Young-diagram inequalities for the SU(3) J₂–J₃ chain

For each n ∈ ℤ, the site aₙ has three states (colours), P swaps two sites, and

H = Σₙ [2 P(aₙ, aₙ₊₂) + P(aₙ, aₙ₊₃)].

Bound the ground-state energy per site, e, in exact rationals.

Bounds and percentage ranges are rounded outwards (lower ends down, upper ends up), but values after ≈ are rounded to the nearest. The gap and percentages come from the printed bounds.

Averaged over n, let x = ⟨P(aₙ, aₙ₊₂)⟩ and y = ⟨P(aₙ, aₙ₊₃)⟩, so that e = 2x + y. A block here is two groups of sites, with one coupling inside each and one between them. The sum P(A) of all swaps in a group equals Σ(column − row) over the boxes of its Young diagram, which has at most three rows and is written by row lengths. The swaps across are P(A; B) = P(A ∪ B) − P(A) − P(B), and α⊗β → γ gives the diagrams of A, B and A ∪ B. A block's lowest level is a linear inequality on the means, and a linear program combines these.

Single bonds give x ≥ −1 and y ≥ −1, so e ≥ −2 − 1 = −3. Such blocks of three gain nothing in x and y alone.

Blocks of four sites:
- P(a₁, a₆; a₃, a₄) is least for [11]⊗[2] → [211], at −2 + 1 − 1 = −2, tied with [2]⊗[11] → [211] and [2]⊗[2] → [22], so x + y ≥ −1 (the last optimum had −2).
Then e = x + (x + y) ≥ −1 − 1 = −2. An optimal point is x = −1, y = 0. Such blocks of five or six gain nothing in x and y alone.

Bring in the uncoupled p = ⟨P(aₙ, aₙ₊₄)⟩, which must cancel in the end:
- P(a₁, a₇; a₃, a₅) is least for [11]⊗[2] → [211], at −2 + 1 − 1 = −2, tied with [2]⊗[11] → [211] and [2]⊗[2] → [22], so x + p ≥ −1.
- 2P(a₁, a₅; a₃) − P(a₁, a₅) is least for [11]⊗[1] → [111], at 2(−3 + 1) − (−1) = −3, tied with [2]⊗[1] → [21], so 4x − p ≥ −3.
Then e = (x + y) + (1/5)(x + p) + (1/5)(4x − p) ≥ −1 − 1/5 − 3/5 = −9/5 = −1.8. An optimal point is x = −4/5, y = −1/5, p = −1/5.

All two-group blocks of up to six among seven consecutive sites, with 6 unknowns, stay at −9/5. The uncoupled p was picked with hindsight, by trying subsets of the means in this program's certificate.

From above, take products of antisymmetrized blocks. A swap is −1 inside one, and between blocks its mean is the chance of equal colours. Periods of 1, 2, 3 and 4 sites were searched.
- Single sites, repeated every four sites: give colour 1 to a₁, a₄, colour 2 to a₂ and colour 3 to a₃. Then x = 0 and y = (1 + 3×0)/4 = 1/4, so e ≤ 1/4 = 0.25.
- Pairs, repeated every four sites: antisymmetrize a₁a₃ in colours {1, 2} and a₂a₄ in colours {1, 3}. Then x = (−2×1 + 2×1/2)/4 = −1/4 and y = 1/4, so e ≤ −1/4 = −0.25.
- Up to three sites, repeated every three sites: antisymmetrize a₁a₃a₅ in a singlet. Then x = (−2×1 + 1/3)/3 = −5/9 and y = 1/3, so e ≤ −7/9 ≈ −0.7778.

Numerically, weighted clusters of 9 sites certify e ≥ −1.422 (2 s), and a matrix-product state of bond dimension 32 certifies e ≤ −1.207 (2 s). The gap between the rational bounds −9/5 and −7/9 is 1.022, about 46% of the best upper bound's depth below the infinite-temperature energy of 1. By the numerical bounds, the rational lower bound's own error is 36 to 59% of that gap.

The matrix-product state has x = −0.626, y = 0.045 and p = 0.105 (uncertified). Its excess over −9/5, which includes its own error, is the sum of each inequality's slack times its multiplier:

inequality | slack | multiplier | product
x + y ≥ −1 | 0.419 | 1 | 0.419
x + p ≥ −1 | 0.479 | 1/5 | 0.096
4x − p ≥ −3 | 0.391 | 1/5 | 0.078

These products, from the rounded means, add up to 0.593.

With coupling J on the y bonds, e = 2x + Jy. Leaving out the uncoupled pairs, the inequalities above give:

J | optimal x, y | e ≥
0 to 2 | −1, 0 | −2
2 to 8 | 0, −1 | −J